Proving Temple's hypothesis for ¹A₁, ³E and ³A₁ in H₅³⁺ (square pyramid, R = 3 bohr)

Two electrons move in the continuum around fixed nuclei: H(1) is the apex of a square pyramid with every edge R, and H(2), H(3), H(4) and H(5) go round its base, where R = 3. In atomic units Ĥ = h₁ + h₂ + 1/r₁₂, with h = −∇²/2 − 1/r_H(1) − 1/r_H(2) − 1/r_H(3) − 1/r_H(4) − 1/r_H(5). Energies omit the nuclear repulsion, 8·1/3 + 2·1/4.243 ≈ 3.138. The point group is C4v, with H(1) at (0, 0, 1.70) and H(2) at (2.12, 0, −0.42) and the others placed by symmetry. In each of the sectors ¹A₁ (totally symmetric), ³E (transforming like x) and ³A₁, the levels are E₀ ≤ E₁ ≤ …, with each multiplet counted once. How much repulsion must a bound on E₁ keep for Temple's inequality to bound E₀?

Bounds are rounded outwards (lower ones and ρ down, upper ones up). Gaps and widths come from the printed numbers, and the gaps are rounded up.

For a normalized ψ of K symmetrized correlated Gaussians, λ = ⟨Ĥ⟩ is an upper bound and r = (Ĥ − λ)ψ is the residual. If λ < ρ ≤ E₁, then (Ĥ − E₀)(Ĥ − ρ) ≥ 0, which gives Temple's E₀ ≥ λ − ‖r‖²/(ρ − λ). Even with half its kinetic energy, h is certified to stay above −2.7. So with T the electrons' kinetic energy and any s > 0, Ĥ + c ≥ (T + s)/2 for c = 5.4 + s/2. Dividing the product by Ĥ + c discounts the residual's short wavelengths, and gives the weighted bound E₀ ≥ λ − μ(ρ + c)/(ρ − λ) for a certified μ ≥ 2⟨r|(T + s)⁻¹|r⟩. Both norms are rounded up far enough to cover the rounding of λ.

The states of h below −0.6 are counted by the eigenvalues above 1 of its Birman–Schwinger kernel. Expanding that in 1425 Sturmians, with a bound on the rest, shows that eigenvalue number 27 is at most 0.965, so there are only 26: 8×a₁ + 6×e + 3×b₁ + 3×b₂. Gaussian orbitals |i⟩ approximate those, and 2×a₁ + e more allow for correlation. Bounds on their residuals prove h ≥ Σ eᵢ|i⟩⟨i| − 0.6(1 − P), where P projects on all 30. These are the main ones used below, with their radius about the centre of charge, their mean inverse distance from each kind of centre (which shows where they sit) and their e:

orbital | √⟨r²⟩ | ⟨1/r_H(1)⟩ | ⟨1/r_H(2)⟩ | e
1a₁ | 1.93 | 0.62 | 0.46 | −2.0481
1e | 2.39 | 0.36 | 0.51 | −1.7030
2a₁ | 2.29 | 0.89 | 0.39 | −1.6348
1b₁ | 2.64 | 0.33 | 0.54 | −1.4565
3a₁ | 3.0 | 0.36 | 0.37 | −1.1735
4a₁ | 3.3 | 0.39 | 0.32 | −1.0726
2e | 3.1 | 0.42 | 0.33 | −1.0671
3e | 4.4 | 0.25 | 0.28 | −0.8832
5a₁ | 4.3 | 0.40 | 0.25 | −0.8596
4e | 3.6 | 0.28 | 0.34 | −0.8369
7a₁ | 5.2 | 0.23 | 0.24 | −0.6965

Without repulsion a configuration has its bare energy, the sum of its e. A state with an electron outside P is only known to lie above −2.0481 − 0.6 = −2.6481, a ceiling on every bound from these orbitals. Bazley's projection restores part of the repulsion: by Cauchy–Schwarz, 1/r₁₂ is at least the operator that is (Q r₁₂ Q)⁻¹ on a set Q of configurations and 0 elsewhere, so that replacement lowers every level. A bound is set either by an eigenvalue of the matrix inside Q or by something left outside. Q starts from the lowest two configurations. Each later step adds the lowest one outside if that holds the bound down, and otherwise the one that gains most at that step. The first few give a certificate: with their bare energies D on a diagonal and a rounded matrix M ≥ Q r₁₂ Q, completing squares in D + M⁻¹ − x leaves as many negative ones as there are eigenvalues below x. That is done with the exact M⁻¹ and shown rounded, without terms under 0.0005, and rounding M and x can leave it a little below the table's row for the same configurations. The conclusions use each table's last row, and not these short certificates. Each table also shows how far below λ the two bounds on E₀ fall with that ρ, rounded up.

¹A₁ has 10·11/2 (a₁⊗a₁) + 7·8/2 (e⊗e) + 3·4/2 (b₁⊗b₁) + 3·4/2 (b₂⊗b₂) = 95 configurations. With K = 128 (96 s), λ = −3.6532351, ‖r‖² = 0.0135, s = 1, c = 5.9 and μ = 7.62×10⁻⁶.

added to Q | its bare energy | ρ set by | ρ | ρ − λ | Temple gap | weighted gap
nothing |  | 1a₁ 2a₁ | −3.683 | −0.0297649 | no bound | no bound
(1a₁)² | −2.0481 − 2.0481 = −4.0962 | 1a₁ 2a₁ | −3.683 | −0.0297649 | no bound | no bound
1a₁ 2a₁ | −2.0481 − 1.6348 = −3.6829 | (1e)² | −3.406 | 0.2472351 | 0.0547 | 0.0000769
(1e)² | −1.7030 − 1.7030 = −3.4060 | (2a₁)² | −3.270 | 0.3832351 | 0.0353 | 0.0000523
(2a₁)² | −1.6348 − 1.6348 = −3.2696 | Q's matrix | −3.257 | 0.3962351 | 0.0341 | 0.0000509
1a₁ 5a₁ | −2.0481 − 0.8596 = −2.9077 | Q's matrix | −3.252 | 0.4012351 | 0.0337 | 0.0000503
1e 2e | −1.7030 − 1.0671 = −2.7701 | Q's matrix | −3.248 | 0.4052351 | 0.0334 | 0.0000499
all 95 |  | Q's matrix | −3.237 | 0.4162351 | 0.0325 | 0.0000488

In this order it takes two configurations to lift ρ above λ. For the first three, with x = −3.259:

rows of M | rows of M⁻¹, to four decimals | diagonal of D + M⁻¹ − x
2.51  −0.23  −0.62 | 0.4212  0.0241  0.0832 | −0.4160
−0.23  2.36  0.48 | 0.0241  0.4394  −0.0653 | 0.0155
−0.62  0.48  3.00 | 0.0832  −0.0653  0.3610 | 0.2140

The quadratic form is about −0.416(v₁ − 0.058v₂ − 0.200v₃)² + 0.231(v₃ − 0.262v₂)² + 0.0010v₂². Outside Q nothing is below (2a₁)² at −3.2696, so E₁ ≥ −3.2696.

³E has 10·7 (a₁⊗e) + 7·3 (e⊗b₁) + 7·3 (e⊗b₂) = 112 configurations. With K = 128 (47 s), λ = −3.427796, ‖r‖² = 0.0227, s = 1, c = 5.9 and μ = 2.44×10⁻⁵.

added to Q | its bare energy | ρ set by | ρ | ρ − λ | Temple gap | weighted gap
nothing |  | 1e 2a₁ | −3.338 | 0.089796 | 0.253 | 0.000697
1a₁ 1e | −2.0481 − 1.7030 = −3.7511 | 1e 2a₁ | −3.338 | 0.089796 | 0.253 | 0.000697
1e 2a₁ | −1.7030 − 1.6348 = −3.3378 | 1e 1b₁ | −3.160 | 0.267796 | 0.0848 | 0.000250
1e 1b₁ | −1.7030 − 1.4565 = −3.1595 | 1a₁ 2e | −3.116 | 0.311796 | 0.0729 | 0.000218
1a₁ 2e | −2.0481 − 1.0671 = −3.1152 | Q's matrix | −3.037 | 0.390796 | 0.0581 | 0.000179
2a₁ 3e | −1.6348 − 0.8832 = −2.5180 | Q's matrix | −3.034 | 0.393796 | 0.0577 | 0.000178
1e 5a₁ | −1.7030 − 0.8596 = −2.5626 | Q's matrix | −3.031 | 0.396796 | 0.0573 | 0.000177
all 112 |  | Q's matrix | −3.022 | 0.405796 | 0.0560 | 0.000174

Dropping the repulsion already gives ρ > λ. For the first three, with x = −3.038:

rows of M | rows of M⁻¹, to four decimals | diagonal of D + M⁻¹ − x
3.33  −0.19  −0.40 | 0.3049  0.0153  0.0310 | −0.4082
−0.19  3.34  0.22 | 0.0153  0.3013  −0.0158 | 0.0015
−0.40  0.22  3.82 | 0.0310  −0.0158  0.2659 | 0.1444

The quadratic form is about −0.408(v₁ − 0.037v₂ − 0.076v₃)² + 0.147(v₃ − 0.099v₂)² + 0.0006v₂². Outside Q nothing is below 1a₁ 2e at −3.1152, so E₁ ≥ −3.1152.

³A₁ has 10·9/2 (a₁⊗a₁) + 7·6/2 (e⊗e) + 3·2/2 (b₁⊗b₁) + 3·2/2 (b₂⊗b₂) = 72 configurations. With K = 128 (100 s), λ = −3.3356795, ‖r‖² = 0.0175, s = 1, c = 5.9 and μ = 1.27×10⁻⁵.

added to Q | its bare energy | ρ set by | ρ | ρ − λ | Temple gap | weighted gap
nothing |  | 1a₁ 3a₁ | −3.222 | 0.1136795 | 0.154 | 0.0002992
1a₁ 2a₁ | −2.0481 − 1.6348 = −3.6829 | 1a₁ 3a₁ | −3.222 | 0.1136795 | 0.154 | 0.0002992
1a₁ 3a₁ | −2.0481 − 1.1735 = −3.2216 | 1a₁ 4a₁ | −3.121 | 0.2146795 | 0.0816 | 0.0001644
1a₁ 4a₁ | −2.0481 − 1.0726 = −3.1207 | Q's matrix | −2.927 | 0.4086795 | 0.0429 | 0.0000924
1a₁ 7a₁ | −2.0481 − 0.6965 = −2.7446 | Q's matrix | −2.923 | 0.4126795 | 0.0425 | 0.0000917
1e 3e | −1.7030 − 0.8832 = −2.5862 | Q's matrix | −2.921 | 0.4146795 | 0.0423 | 0.0000913
1e 4e | −1.7030 − 0.8369 = −2.5399 | Q's matrix | −2.920 | 0.4156795 | 0.0421 | 0.0000911
all 72 |  | Q's matrix | −2.912 | 0.4236795 | 0.0414 | 0.0000896

Dropping the repulsion already gives ρ > λ. For the first three, with x = −2.928:

rows of M | rows of M⁻¹, to four decimals | diagonal of D + M⁻¹ − x
3.12  −0.02  −0.16 | 0.3213  0.0022  0.0142 | −0.4336
−0.02  3.39  −0.07 | 0.0022  0.2951  0.0058 | 0.0015
−0.16  −0.07  3.64 | 0.0142  0.0058  0.2755 | 0.0828

The quadratic form is about −0.434(v₁ − 0.005v₂ − 0.033v₃)² + 0.0832(v₃ + 0.070v₂)² + 0.0011v₂². Outside Q nothing is below 1a₁ 5a₁ at −2.9077, so E₁ ≥ −2.928, against the table's −2.927.

Below, E₀ is enclosed by λ and the smallest gap. Separate Ritz calculations bound E₁ from above. The width of E₀'s enclosure is given relative to the ionization energy (the ion's ground energy, from a separate trial function, less this level's upper bound: −2.048 + 3.653 = 1.605 for ¹A₁, −2.048 + 3.427 = 1.379 for ³E, −2.048 + 3.335 = 1.287 for ³A₁).

sector | leading configurations of E₀ → E₁ (uncertified) | E₀ | width | E₁ | E₁ − E₀
¹A₁ | (1a₁)² (93%) → 1a₁ 2a₁ (77%) | [−3.6532839, −3.6532351] | 0.0030% | [−3.237, −3.219] | [0.416, 0.435]
³E | 1a₁ 1e (98%) → 1e 2a₁ (97%) | [−3.427970, −3.427796] | 0.013% | [−3.022, −3.011] | [0.405, 0.417]
³A₁ | 1a₁ 2a₁ (98%) → 1a₁ 3a₁ (95%) | [−3.3357691, −3.3356795] | 0.0070% | [−2.912, −2.901] | [0.423, 0.435]

The second Ritz value of ψ's Gaussians, −3.216 in ¹A₁, −3.004 in ³E and −2.877 in ³A₁, is above E₁ and would be a false ρ. The lowest triplet is ³E, as the same methods give ³A₁ ≥ −3.3357691, ³B₁ ≥ −3.1726, ³A₂ ≥ −3.0803 and at least −2.8403 in every other sector.